Choosing operators to bound an ionization energy: two Ge–H σ bonds of methylgermane with its Ge–H6, Ge–H7 and Ge–H8 bonds stretched to 1.70 Å

Methylgermane (CH₆Ge, SMILES C[GeH3]), with its Ge–H6, Ge–H7 and Ge–H8 bonds stretched from 1.49 to 1.70 Å. We keep 4 electrons in 4 localized RHF/def2-SVP orbitals, and freeze the other 40. Filled in the mean field: 1 = σ(Ge–H7), 2 = σ(Ge–H8). Empty: 3 = σ*(Ge–H7), 4 = σ*(Ge–H8).

Let a_p and b_p remove an up and a down electron from orbital p, and E_pq = a_p†a_q + b_p†b_q. Then H = Σ h_pq E_pq + ½ Σ (pq|rs) (E_pq E_rs − δ_qr E_ps) is defined by these rounded integrals, with h_pq = h_qp and (pq|rs) = (qp|rs) = (rs|pq). Any others are set to zero. That can drop small repulsion integrals. With that and the rounding, this H is only a model of the active space. Energies are in millihartree.
h11 = −1526, h22 = −1526, h33 = −1012, h44 = −1011, h12 = −75, h14 = −48, h23 = −48, h34 = −73
(11|11) = 535, (11|22) = 246, (11|33) = 461, (11|44) = 268, (22|22) = 536, (22|33) = 268, (22|44) = 461, (33|33) = 438, (33|44) = 285, (44|44) = 439
(12|12) = 6, (13|13) = 114, (14|14) = 15, (23|23) = 15, (24|24) = 114, (34|34) = 18
(11|12) = 6, (11|13) = −75, (11|14) = −7, (11|23) = 33, (11|24) = 41, (11|34) = 19, (22|12) = 6, (22|13) = 41, (22|14) = 33, (22|23) = −7, (22|24) = −75, (22|34) = 19, (33|12) = 5, (33|13) = −59, (33|14) = −4, (33|23) = 22, (33|24) = 42, (33|34) = 11, (44|12) = 5, (44|13) = 42, (44|14) = 22, (44|23) = −4, (44|24) = −59, (44|34) = 11
(12|13) = 10, (12|14) = 7, (12|23) = 7, (12|24) = 10, (12|34) = 6, (13|14) = 10, (13|23) = −5, (13|24) = 10, (13|34) = −6, (14|23) = 5, (14|24) = −5, (14|34) = 12, (23|24) = 10, (23|34) = 12, (24|34) = −6

Let E₁ be the lowest energy of this finite-basis H for 4 electrons with total spin 0 (sector 1), and E₂ that for 3 electrons with total spin 1/2 (sector 2), in the same orbitals. To bound E₂ − E₁ we need both energies from both sides. ⟨H⟩ is linear in the moments γ_pq = ⟨E_pq⟩ and Γ(pq|rs) = ⟨E_pq E_rs⟩ − δ_qr γ_ps, the spin-free one- and two-electron reduced density matrices (RDMs). As H is real, we can take the state to be real, with γ_pq = γ_qp and Γ(pq|rs) = Γ(rs|pq) = Γ(qp|sr). Minimizing ⟨H⟩ over all values of the moments that meet a chosen set of necessary conditions is a semidefinite program, and gives a lower bound (the variational 2-RDM method, or bootstrap).

Our operators are the excitations E_pq, the triplet excitations M_pq = √6 b_p†a_q, the singlet pairs S_pq = b_q a_p + b_p a_q, the triplet pairs T_pq = √6 a_q a_p, the hole pairs S† and T†, and c_p = √2 a_p and c†. The square roots only clear fractions. Averaging a state over all directions of its spin leaves γ and Γ unchanged, so we always do so, for trial states too. Then γ and Γ determine the averages of our operators' products. Normal ordering gives
⟨E_pq†E_rs⟩ = δ_pr γ_qs + Γ(qp|rs)
⟨M_pq†M_rs⟩ = 3δ_pr γ_qs − Γ(qp|rs) − 2Γ(qs|rp)
⟨S_pq†S_rs⟩ = Γ(pr|qs) + Γ(ps|qr)
⟨T_pq†T_rs⟩ = Γ(pr|qs) − Γ(ps|qr)
For holes, add 2δ_pq w_rs + 2δ_rs w_pq − δ_ps w_rq − δ_rq w_ps to each Γ(pq|rs), where w = δ − γ.

The N-representability conditions that we impose are:
- Sum rules, two for the number of electrons and one for the total spin: in sector 1, Σ γ_pp = 4, Σ_r Γ(pq|rr) = 3γ_pq and Σ_r Γ(pr|rq) = 0, and in sector 2, Σ γ_pp = 3, Σ_r Γ(pq|rr) = 2γ_pq and Σ Γ(pq|qp) = 0.
- Box bounds: 0 ≤ γ_pp ≤ 2, 0 ≤ Γ(pp|qq) ≤ 4, and any other γ is within ±1 and Γ within ±2.
- ⟨A†A⟩ ≥ 0 for each single operator A above.
- The square O†O has ⟨O†O⟩ ≥ 0 for every real combination O of the operators in a chosen basis, so that their moment matrix ⟨A†B⟩ is positive semidefinite. It has a block for each type of operator, and the constant 1 counts as type E. Complete blocks give the P (S, T), Q (S†, T†) and G (E, M) conditions.

This H is small enough to diagonalize, so we do that first. To make a trial state for each sector, we take the main kets of its exact lowest state, and optimize and round their amplitudes. Each trial state, which we don't normalize, gives an upper bound. In its kets, pq creates the singlet pair a_p†b_q† + a_q†b_p†, pp creates a_p†b_p†, and a lone p creates a_p†.
ψ₁ = 500|11 22⟩ − 57|11 44⟩ − 57|22 33⟩ − 6|11 34⟩ − 6|22 34⟩ + 6|33 44⟩ − 5|11 33⟩ − 5|12 33⟩ − 5|12 44⟩ − 4|22 44⟩ + 3|12 34⟩
Its energy is U₁ ≈ −4088.072, and its correlation energy, counted from its first ket, is 27. The orbitals hold 1.97, 1.97, 0.03 and 0.03 electrons.

ψ₂ = 200|11 2⟩ − 198|22 1⟩ − 30|11 4⟩ + 30|22 3⟩ − 21|33 2⟩ + 21|44 1⟩ + 15|14 2⟩ − 14|23 1⟩ + 5|13 2⟩ + 5|34 1⟩ − 5|34 2⟩ − 4|11 3⟩ + 4|22 4⟩ − 4|24 1⟩ + 3|33 4⟩ − 3|44 3⟩
Its energy is U₂ ≈ −3652.941, and its correlation energy, counted from the determinant of its most occupied natural orbitals, is 31. The orbitals hold 1.47, 1.46, 0.03 and 0.03 electrons, each rounded separately. We also solve each sector with complete blocks beforehand, and use those bounds and the exact energies to decide when to stop.

Each sector's gap is its U minus its lower bound, a gain is a rise of that bound, and the window on E₂ − E₁ is the sum of the two gaps. We use one basis for both sectors. We start with the operators that come nearest to annihilating ψ₁:
Block E: all but the constant, E11, E22, E31, E32, E41 and E42
Block M: all but M31, M32, M41 and M42
Block S: all but S11, S12 and S22
Block S†: all but S33†, S34† and S44†
Block T: all but T12
Block T†: all but T34†
Block c: c3, c4
Block c†: c1†, c2†
The bounds are then −4761 and −4343.

At each step we look for single operators or groups of up to three that would rule out either sector's minimizer, and shortlist them by cheap estimates that use the trial states. We try each candidate by solving both sectors again, and keep the one that narrows the window most per operator. Those that we show or work through are picked afterwards: the winner, the best for each sector alone, and a sample that favours the better ones. We give each with the lowest eigenvalue that its block would have at each sector's minimizer. It can gain only where that is negative. Choices are made before rounding, and ties or very near ties are broken arbitrarily. Gains, losses and computed bounds follow from the rounded gaps, so a very small gain or loss shows as zero. Moments, matrix entries, weights and other diagnostics are each rounded from unrounded values, so they can disagree in the last digits, or show as zero when small. Numbers are computed in floating point unless they are called proved. Proved bounds are rounded outwards, and their differences come from the printed numbers. By the minimizer we mean the optimal moments, taken near their analytic centre if they aren't unique.

The dual solution is a certificate: it writes ⟨H⟩ as the bound plus nonnegative terms, such as weighted squares. A term's slack is its value in ψ, so the slacks add up to the gap and show where the bound, or ψ, falls short. In a tight certificate, an operator's square can therefore have a large weight only if the operator nearly annihilates ψ. A certificate's split into squares isn't unique, so squares that we quote in different places can come from different splits.

Step 1. The gaps are 673 and 690. We try 16 candidates, and show 7.
Sector 2. Slack in each block or other part of the certificate, leaving out any that rounds to zero: box bounds 672, E 7, M 5, S 2, S† 3, T 1.
Sector 2. The off-diagonal moments that lower the minimizer's energy most, relative to ψ₂, are Γ(24|24) = −2 (−0.10 in ψ₂; coefficient 114 in ⟨H⟩, counting every term with this moment), Γ(13|13) = −2 (−0.10 in ψ₂; coefficient 114 in ⟨H⟩) and Γ(13|24) = −2 (−0.02 in ψ₂; coefficient 20 in ⟨H⟩).
The minimizer in sector 2 has Γ(13|24) = −2 (−0.02 in ψ₂; coefficient 20 in ⟨H⟩), Γ(24|24) = −2 (−0.10 in ψ₂; coefficient 114 in ⟨H⟩), γ22 = 1.46, γ33 = 0.04, γ44 = 0.04, Γ(13|31) = 0.00, Γ(13|42) = −0.04 and Γ(24|42) = 0.00. For O = E42 + 0.9 E13 + 0.9 E24,
⟨O†O⟩ = [γ22 + Γ(24|42)] + 0.81[γ33 + Γ(13|31)] + 0.81[γ44 + Γ(24|42)] + 1.8Γ(13|24) + 1.8Γ(24|24) + 1.62Γ(13|42) = 1.46 + 0.03 + 0.03 − 3.60 − 3.60 − 0.06 = −5.74, against 1.3 in ψ₂.
add | eigenvalue in sector 1 | in sector 2 | gain in sector 1 | in sector 2
E42 | −3.4 | −3.3 | 308 | 300
E31 | −3.4 | −3.3 | 308 | 300
M31 | −10 | −10 | 307 | 295
M41 | −10 | −10 | 151 | 147
M42 | −10 | −10 | 307 | 295
S11 | −5.5 | −6.0 | 285 | 287
S22 | −5.5 | −6.1 | 285 | 287
We keep E42, which moves an electron from σ(Ge–H8) to σ*(Ge–H8). To see why E24 and E42 go together, note that E24|11 44⟩ = E42|11 22⟩. These kets have amplitudes −57 and 500 in ψ₁, so they cancel in E24 + 0.11 E42. Its square averages to 0.00058 in ψ₁, against 0.026 for E24 alone. The new certificate in sector 1 has E42 in the square of E24 + 0.21 E42 + 0.18 E13 + 0.18 E23 + …, with weight 267, and its cross terms with E42 supply all of the coefficient 114 of Γ(24|24) in ⟨H⟩.

Step 2. The gaps are 365 and 390. We try 14 candidates, and show 6.
Sector 1. Slack by part: box bounds 341, E 8, M 6, S 4, S† 6.
Sector 1. Terms with most slack, taking at most one from each block: 114(2 + Γ(13|13)) has 202.
The minimizer in sector 2 has Γ(13|23) = 2 (−0.05 in ψ₂; coefficient −10 in ⟨H⟩) and Γ(13|13) = −2 (−0.10 in ψ₂; coefficient 114 in ⟨H⟩). For A = M31, B = M13 and C = M23,
⟨A†A⟩ = 3γ11 − 2Γ(11|33) − Γ(13|31) = 4.09
⟨A†B⟩ = −3Γ(13|13) = 6, ⟨B†B⟩ = 3γ33 − 2Γ(11|33) − Γ(13|31) = 0.16
⟨A†C⟩ = −3Γ(13|23) = −6, ⟨B†C⟩ = −2Γ(12|33) − Γ(13|32) = 0.01, ⟨C†C⟩ = 3γ33 − 2Γ(22|33) − Γ(23|32) = 0.07
So O = A − 0.9B + 0.9C has ⟨O†O⟩ = −17, against 4.2 in ψ₂.
add | eigenvalue 1 | eigenvalue 2 | gain 1 | gain 2
E31 | −2.6 | −2.8 | 253 | 258
M31 | −8.6 | −9.2 | 275 | 278
M42 | −2.2 | −2.6 | 26 | 28
S11 | −5.2 | −6.2 | 274 | 292
S44† | −2.6 | −2.6 | 39 | 37
T12 | −0.58 | −1.0 | 17 | 17
We keep S11, which takes a singlet pair from σ(Ge–H7).

Step 3. The gaps are 91.4 and 97.7. We try 14 candidates, and show 9.
Sector 2. Slack by part: box bounds 70, E 14, M 5, S 3, S† 4, T 1, T† 1.
The minimizer in sector 2 has Γ(13|23) = 2 (−0.05 in ψ₂; coefficient −10 in ⟨H⟩), γ11 = 1.47, γ33 = 0.06, Γ(13|31) = 0.00 and Γ(23|32) = −0.02. For O = E23 − 0.7 E31,
⟨O†O⟩ = [γ33 + Γ(23|32)] + 0.49[γ11 + Γ(13|31)] − 1.4Γ(13|23) = 0.04 + 0.72 − 2.80 = −2.04, against 0.81 in ψ₂.
add | eigenvalue 1 | eigenvalue 2 | gain 1 | gain 2
E31 | −1.3 | −1.4 | 20.6 | 19.5
E32 | −2.6 | −2.8 | 65.2 | 67.1
M31 | −5.0 | −5.4 | 39.2 | 40.0
M32 | −6.4 | −6.9 | 65.5 | 66.1
M41 | −0.87 | −0.93 | 15.9 | 14.8
S12 | −3.7 | −4.2 | 40.1 | 40.1
S22 | −2.6 | −3.3 | 35.5 | 44.1
S33† | −4.0 | −4.0 | 55.5 | 51.5
S44† | −0.20 | −0.10 | 11.1 | 5.1
We keep E32, which moves an electron from σ(Ge–H8) to σ*(Ge–H7). The new certificate in sector 2 has E32 in the square of E23 + 0.88 E24 − 0.67 E13 + 0.27 E32 + …, with weight 28, and its cross terms with E32 supply all of the coefficient 15 of Γ(23|23) in ⟨H⟩.

Step 4. The gaps are 26.19 and 30.6. We try 19 candidates, and show 9.
Sector 2. Terms with most slack: the square of E24 + 0.25 E42 + 0.19 E12 − 0.17 E43 + … with weight 229 has 13; the square of M12 − 0.89 M14 + 0.88 M22 + 0.57 M33 + … with weight 15 has 4.3.
The minimizer in sector 1 has Γ(24|24) = −0.43 (−0.22 in ψ₁; coefficient 114 in ⟨H⟩), Γ(22|22) = 1.86 and Γ(44|44) = 0.01. For O = S44 + 0.2 S22,
⟨O†O⟩ = 2Γ(44|44) + 0.08Γ(22|22) + 0.8Γ(24|24) = 0.020 + 0.149 − 0.344 = −0.175, against 0.030 in ψ₁.
add | eigenvalue 1 | eigenvalue 2 | gain 1 | gain 2
E11 | −0.0039 | −0.043 | 0.19 | 0.7
E22 | −0.0029 | −0.10 | 0.14 | 3.4
E41 | −0.024 | −0.0028 | 0.67 | 0.1
S12 | −0.14 | −0.29 | 2.65 | 3.4
S12, S22 | −0.26 | −0.63 | 13.21 | 22.7
S22 | −0.22 | −0.32 | 8.30 | 15.6
S33† | −0.18 | −0.092 | 9.86 | 4.9
S33†, S44† | −0.32 | −0.16 | 18.67 | 10.1
S44† | −0.21 | −0.11 | 10.41 | 5.4
We keep S22, which takes a singlet pair from σ(Ge–H8).

Step 5. The gaps are 17.89 and 14.97. We try 19 candidates, and show 7.
Sector 1. Slack by part: E 4.7, M 6.7, S 5.2, S† 1.1, T 0.1, T† 0.1.
Sector 1. Terms with most slack: the square of M21 − 0.51 M12 − 0.41 M23 + 0.38 M33 + … with weight 39 has 4.5; the square of E13 − 0.68 E14 + 0.63 E24 + 0.25 E42 + … with weight 42 has 4.4.
Sector 2. Slack by part: E 3.9, M 3.3, S 4.5, S† 2.8, T 0.5.
Sector 2. Terms with most slack: the square of S33 + 0.82 S44 + 0.3 S34 + 0.27 S11 + … with weight 61 has 3.9; the square of E13 − 0.64 E14 + 0.55 E24 + 0.41 E34 + … with weight 53 has 3.5.
The minimizer in sector 1 has Γ(11|11) = 1.883 (1.97 in ψ₁), Γ(13|13) = −0.33 (−0.22 in ψ₁; coefficient 114 in ⟨H⟩), γ11 = 1.940, γ33 = 0.06 and Γ(33|33) = 0.06. For O = S11† + 0.2 S33†,
⟨O†O⟩ = [4 − 4γ11 + 2Γ(11|11)] + 0.04[4 − 4γ33 + 2Γ(33|33)] + 0.8Γ(13|13) = 0.006 + 0.155 − 0.264 = −0.103, against 0.031 in ψ₁.
add | eigenvalue 1 | eigenvalue 2 | gain 1 | gain 2
1 | −0.0043 | −0.038 | 0.23 | 2.49
M32 | −0.10 | −0.040 | 2.88 | 2.24
M42 | −0.013 | −0.032 | 0.14 | 0.98
S12 | −0.13 | −0.40 | 4.91 | 7.07
S33† | −0.13 | −0.048 | 9.43 | 3.12
S34† | −0.0021 | −0.0049 | 0.02 | 0.25
T12 | −0.0031 | −0.0018 | 0.04 | 0.07
We keep S33†, which puts a singlet pair into σ*(Ge–H7). Note that S11†|22 33⟩ = S33†|11 22⟩. These kets have amplitudes −57 and 500 in ψ₁, so they cancel in S11† + 0.11 S33†. Its square averages to 0.0014 in ψ₁, against 0.053 for S11† alone. The new certificate in sector 1 has S33† in the square of S11† − 0.4 S13† + 0.13 S33† − 0.12 S14† + …, with weight 117, and its cross terms with S33† supply 62 of the coefficient 114 of Γ(13|13) in ⟨H⟩.

Step 6. The gaps are 8.46 and 11.85. We try 18 candidates, and show 8.
The minimizer in sector 2 has Γ(13|24) = −0.16 (−0.02 in ψ₂; coefficient 20 in ⟨H⟩) and Γ(14|23) = −0.14 (−0.03 in ψ₂; coefficient 10 in ⟨H⟩). For A = S34, B = S12, C = S11 and D = S22,
⟨A†A⟩ = Γ(33|44) + Γ(34|43) = 0.00
⟨A†B⟩ = Γ(13|24) + Γ(14|23) = −0.30, ⟨B†B⟩ = Γ(11|22) + Γ(12|21) = 0.95
⟨A†C⟩ = 2Γ(13|14) = −0.07, ⟨B†C⟩ = 2Γ(11|12) = 0.98, ⟨C†C⟩ = 2Γ(11|11) = 1.86
⟨A†D⟩ = 2Γ(23|24) = −0.05, ⟨B†D⟩ = 2Γ(12|22) = 0.99, ⟨C†D⟩ = 2Γ(12|12) = −0.02, ⟨D†D⟩ = 2Γ(22|22) = 1.93
So O = A + 0.9B − 0.4C − 0.4D has ⟨O†O⟩ = −0.49, against 0.008 in ψ₂.
add | eigenvalue 1 | eigenvalue 2 | gain 1 | gain 2
1 | −0.0036 | −0.030 | 0.19 | 2.25
E11 | −0.0045 | −0.040 | 0.23 | 2.03
E41 | −0.0049 | −0.026 | 0.07 | 1.32
M31, M32, M42 | −0.18 | −0.10 | 3.65 | 3.10
M31, M42 | −0.18 | −0.10 | 3.45 | 2.09
M41, M42 | −0.087 | −0.085 | 3.57 | 2.80
S12 | −0.077 | −0.31 | 2.69 | 5.55
S44† | −0.064 | −0.036 | 2.95 | 2.20
We keep S12, which takes a singlet pair from σ(Ge–H7) and σ(Ge–H8). Note that S12|11 2⟩ = −0.5 S22|22 1⟩. These kets have amplitudes 200 and −198 in ψ₂, so they cancel in S12 − 0.51 S22. Its square averages to 0.48 in ψ₂, against 1.0 for S12 alone. The new certificate in sector 2 has S12 in the square of S12 − 0.53 S22 − 0.52 S11 + 0.19 S34 + …, with weight 28, and its cross terms with S12 supply 11 of the coefficient 20 of Γ(13|24) in ⟨H⟩.

Step 7. The gaps are 5.77 and 6.30. We try 16 candidates, and show 8.
Sector 1. Terms with most slack: the square of S24† − 0.41 S11† − 0.41 S22† + 0.13 S23† + … with weight 93 has 1.1; the square of E24 + 0.58 E13 + 0.38 E23 + 0.35 E43 + … with weight 44 has 1.1.
The minimizer in sector 1 has Γ(22|22) = 1.947 (1.973 in ψ₁). For A = S22† and B = S44†,
⟨A†A⟩ = 4 − 4γ22 + 2Γ(22|22) = 0.036
⟨A†B⟩ = 2Γ(24|24) = −0.52, ⟨B†B⟩ = 4 − 4γ44 + 2Γ(44|44) = 3.92
So O = A + 0.1B has ⟨O†O⟩ = −0.029, against 0.0023 in ψ₁.
add | eigenvalue 1 | eigenvalue 2 | gain 1 | gain 2
1 | −0.0050 | −0.0066 | 0.25 | 0.28
E11 | −0.0061 | −0.012 | 0.30 | 0.49
E22 | −0.0042 | −0.0062 | 0.20 | 0.17
E41 | −0.00023 | −0.0025 | 0.01 | 0.19
M31 | −0.0077 | −0.011 | 0.04 | 0.23
M41 | −0.011 | −0.0081 | 0.17 | 0.12
S44† | −0.051 | −0.029 | 2.56 | 1.54
T34† | −0.0079 | 0.054 | 0.18 | 0.00
We keep S44†, which puts a singlet pair into σ*(Ge–H8). Note that S22†|11 44⟩ = S44†|11 22⟩. These kets have amplitudes −57 and 500 in ψ₁, so they cancel in S22† + 0.11 S44†. Its square averages to 0.0016 in ψ₁, against 0.053 for S22† alone. The new certificate in sector 1 has S44† in the square of S22† − 0.84 S24† + 0.24 S11† + 0.11 S44† + …, with weight 65, and its cross terms with S44† supply 29 of the coefficient 114 of Γ(24|24) in ⟨H⟩.

Step 8. The gaps are 3.21 and 4.76. We try 15 candidates, and show 6.
Sector 1. Terms with most slack: the square of E24 + 0.36 E13 + 0.16 E42 + 0.15 E23 + … with weight 88 has 0.7; the square of S34 + 0.39 S33 + 0.22 S44 − 0.08 S24 + … with weight 77 has 0.7; the square of M33 + 0.48 M44 + 0.27 M22 + 0.21 M43 + … with weight 53 has 0.5.
Sector 2. Slack by part: E 0.46, M 0.84, S 1.59, S† 1.59, T 0.28.
Sector 2. Terms with most slack: the square of S34 + 0.97 S44 + 0.92 S33 − 0.26 S14 + … with weight 41 has 1.1; the square of S22† + 0.75 S11† − 0.23 S24† − 0.16 S13† + … with weight 56 has 0.8.
The minimizer in sector 1 has Γ(13|24) = −0.191 (−0.01 in ψ₁; coefficient 20 in ⟨H⟩), γ11 = 1.97, γ22 = 1.97, γ33 = 0.031, Γ(13|13) = −0.244, Γ(13|31) = −0.001, Γ(13|42) = 0.02 and Γ(24|42) = 0.00. For O = E13 + 0.1 E31 + 0.1 E42,
⟨O†O⟩ = [γ33 + Γ(13|31)] + 0.01[γ11 + Γ(13|31)] + 0.01[γ22 + Γ(24|42)] + 0.2Γ(13|13) + 0.2Γ(13|24) + 0.02Γ(13|42) = 0.0300 + 0.0197 + 0.0197 − 0.0488 − 0.0382 + 0.0004 = −0.0172, against 0.018 in ψ₁.
add | eigenvalue 1 | eigenvalue 2 | gain 1 | gain 2
1 | −0.00019 | −0.0064 | 0.01 | 0.21
E11 | −0.00018 | −0.0089 | 0.01 | 0.37
E31 | −0.041 | −0.011 | 0.87 | 0.32
M31, M41 | −0.014 | −0.014 | 0.20 | 0.94
M41 | −0.0038 | −0.0015 | 0.05 | 0.03
S34† | −0.0055 | −0.012 | 0.18 | 0.66
We keep E31, which moves an electron from σ(Ge–H7) to σ*(Ge–H7). Note that E13|22 33⟩ = E31|11 22⟩. These kets have amplitudes −57 and 500 in ψ₁, so they cancel in E13 + 0.11 E31. Its square averages to 0.00058 in ψ₁, against 0.026 for E13 alone. The new certificate in sector 1 has E31 in the square of E13 + 0.84 E24 + 0.4 E14 + 0.13 E31 + …, with weight 35, and its cross terms with E31 supply 7.6 of the coefficient 20 of Γ(13|24) in ⟨H⟩.

Step 9. The gaps are 2.339 and 4.44. We try 15 candidates, and show 8.
The minimizer in sector 1 has Γ(14|23) = −0.18 (−0.01 in ψ₁; coefficient 10 in ⟨H⟩). For A = M13, B = M24, C = M31 and D = M42,
⟨A†A⟩ = 3γ33 − 2Γ(11|33) − Γ(13|31) = 0.09
⟨A†B⟩ = −2Γ(12|43) − Γ(13|42) = −0.005, ⟨B†B⟩ = 3γ44 − 2Γ(22|44) − Γ(24|42) = 0.08
⟨A†C⟩ = −3Γ(13|13) = 0.71, ⟨B†C⟩ = −Γ(13|24) − 2Γ(14|23) = 0.38, ⟨C†C⟩ = 3γ11 − 2Γ(11|33) − Γ(13|31) = 5.91
⟨A†D⟩ = −Γ(13|24) − 2Γ(14|23) = 0.38, ⟨B†D⟩ = −3Γ(24|24) = 0.70, ⟨C†D⟩ = −2Γ(12|43) − Γ(13|42) = −0.01, ⟨D†D⟩ = 3γ22 − 2Γ(22|44) − Γ(24|42) = 5.91
So O = A + B − 0.2C − 0.2D has ⟨O†O⟩ = −0.24, against 0.076 in ψ₁.
add | eigenvalue 1 | eigenvalue 2 | gain 1 | gain 2
1 | −0.000088 | −0.0056 | 0.005 | 0.30
E22 | −0.000085 | −0.0070 | 0.005 | 0.24
M31 | −0.033 | −0.0037 | 0.516 | 0.04
M31, M42 | −0.12 | −0.016 | 1.059 | 0.73
M32, M42 | −0.033 | −0.013 | 0.521 | 0.77
M41 | −0.0028 | −0.00038 | 0.068 | 0.00
S34† | −0.0055 | −0.012 | 0.176 | 0.60
T12 | −0.0030 | −0.0036 | 0.129 | 0.13
We keep M31 and M42.

Step 10. The gaps are 1.280 and 3.71. We try 12 candidates, and show 9.
The minimizer in sector 2 has Γ(22|44) = 0.004 (0.008 in ψ₂) and Γ(11|33) = 0.004 (0.008 in ψ₂). For A = T13, B = T24 and C = T12,
⟨A†A⟩ = Γ(11|33) − Γ(13|31) = 0.002
⟨A†B⟩ = Γ(12|34) − Γ(14|32) = 0.0014, ⟨B†B⟩ = Γ(22|44) − Γ(24|42) = 0.002
⟨A†C⟩ = Γ(11|23) − Γ(12|31) = 0.08, ⟨B†C⟩ = Γ(12|24) − Γ(14|22) = −0.09, ⟨C†C⟩ = Γ(11|22) − Γ(12|21) = 2.91
So O = A − B − 0.06C has ⟨O†O⟩ = −0.0087, against 0.0029 in ψ₂.
add | eigenvalue 1 | eigenvalue 2 | gain 1 | gain 2
1 | −0.000041 | −0.0051 | 0.002 | 0.25
1, E11 | −0.0018 | −0.0081 | 0.453 | 0.83
1, E22 | −0.0018 | −0.0068 | 0.453 | 0.83
E11 | −0.000042 | −0.0081 | 0.002 | 0.40
E11, E22 | −0.0041 | −0.010 | 0.453 | 0.83
E41 | −0.0014 | −0.00040 | 0.126 | 0.01
M41 | −0.0046 | −0.0078 | 0.131 | 0.33
S34† | −0.0053 | −0.0039 | 0.252 | 0.10
T12 | −0.00071 | −0.0074 | 0.027 | 0.33
We keep the constant and E11.

Step 11. The gaps are 0.827 and 2.882. We try 7 candidates.
Sector 1. Slack by part: E 0.39, M 0.19, S 0.11, S† 0.14.
Sector 1. Terms with most slack: the square of E33 + 0.99 E11 + 0.27 E43 − 1.98 + … with weight 167 has 0.24; the square of M44 + 0.5 M22 − 0.5 M33 − 0.29 M24 + … with weight 49 has 0.10; the square of S11† + 0.68 S22† − 0.68 S13† − 0.44 S12† + … with weight 31 has 0.09.
The minimizer in sector 1 has Γ(13|14) = −0.031 (−0.023 in ψ₁; coefficient 20 in ⟨H⟩) and Γ(13|13) = −0.228 (−0.225 in ψ₁; coefficient 114 in ⟨H⟩). For A = E13, B = E14, C = E31 and D = E41,
⟨A†A⟩ = γ33 + Γ(13|31) = 0.02727
⟨A†B⟩ = γ34 + Γ(13|41) = 0.00269, ⟨B†B⟩ = γ44 + Γ(14|41) = 0.0024
⟨A†C⟩ = Γ(13|13) = −0.2284, ⟨B†C⟩ = Γ(13|14) = −0.0313, ⟨C†C⟩ = γ11 + Γ(13|31) = 1.971
⟨A†D⟩ = Γ(13|14) = −0.031, ⟨B†D⟩ = Γ(14|14) = −0.028, ⟨C†D⟩ = Γ(13|41) = −0.003, ⟨D†D⟩ = γ11 + Γ(14|41) = 1.95
So O = A + 0.7B + 0.13C + 0.03D has ⟨O†O⟩ = −0.00086, against 0.00068 in ψ₁.
add | eigenvalue 1 | eigenvalue 2 | gain 1 | gain 2
E22, E41 | −0.0012 | −0.0029 | 0.163 | 0.231
E41 | −0.0011 | −0.00089 | 0.163 | 0.231
M32 | −0.0017 | −0.0044 | 0.045 | 0.141
M41 | −0.0039 | −0.0043 | 0.108 | 0.145
S34† | −0.0036 | −0.0021 | 0.162 | 0.074
T12 | −0.00011 | −0.0032 | 0.002 | 0.075
T34† | −0.00011 | 0.051 | 0.002 | 0.000
We keep E41, which moves an electron from σ(Ge–H7) to σ*(Ge–H8).

With 13 operators added, the gaps are 0.664 and 2.651. We stop here, because little is left to gain in this way. Complete blocks would leave 0.521 and 2.155.

The sum-of-squares certificate for the conditions that we chose, rounded to rational numbers and verified in exact arithmetic, proves E₁ ≥ −4088.737. These are some of its main squares:
weight | operator | slack
254 | E11 + E33 − 0.26 E13 − 2 + … | 0.18
206 | E13 + 0.17 E24 + 0.15 E14 + 0.12 E31 + … | 0.06
200 | E24 + 0.15 E23 + 0.12 E42 + 0.07 E12 + … | 0.06
54 | S44 + 0.18 S33 + 0.16 S34 + 0.16 S13 + … | 0.03
The sum E11 + E33 counts the electrons in σ(Ge–H7) and σ*(Ge–H7) together, and that number fluctuates much less than its parts: its variance is 0.0016 in ψ₁, against 0.052 for E11 alone.

The sum-of-squares certificate for the conditions that we chose, rounded to rational numbers and verified in exact arithmetic, proves E₂ ≥ −3655.592. These are some of its main squares:
weight | operator | slack
221 | S13 − 0.36 S33 − 0.12 S23 − 0.1 S11 + … | 0.01
126 | E11 + 0.77 E33 − 0.44 E12 − 1.5 + … | 0.41
58 | S22† − 0.45 S12† − 0.29 S24† + 0.21 S11† + … | 0.58
52 | M13 − 0.46 M33 + 0.37 M24 − 0.19 M44 + … | 0.27
Since S13 takes an electron from the nearly empty σ*(Ge–H7), it nearly annihilates ψ₂, and its square averages to only 0.0074 there.

With the trial states, we have proved −4088.737 ≤ E₁ ≤ −4088.072 and −3655.592 ≤ E₂ ≤ −3652.940, and so 432.480 ≤ E₂ − E₁ ≤ 435.797. In particular, sector 1 is the lower. This holds for this rounded H, and is not a bound for the real molecule. Our earlier diagonalization gave E₂ − E₁ ≈ 435.057.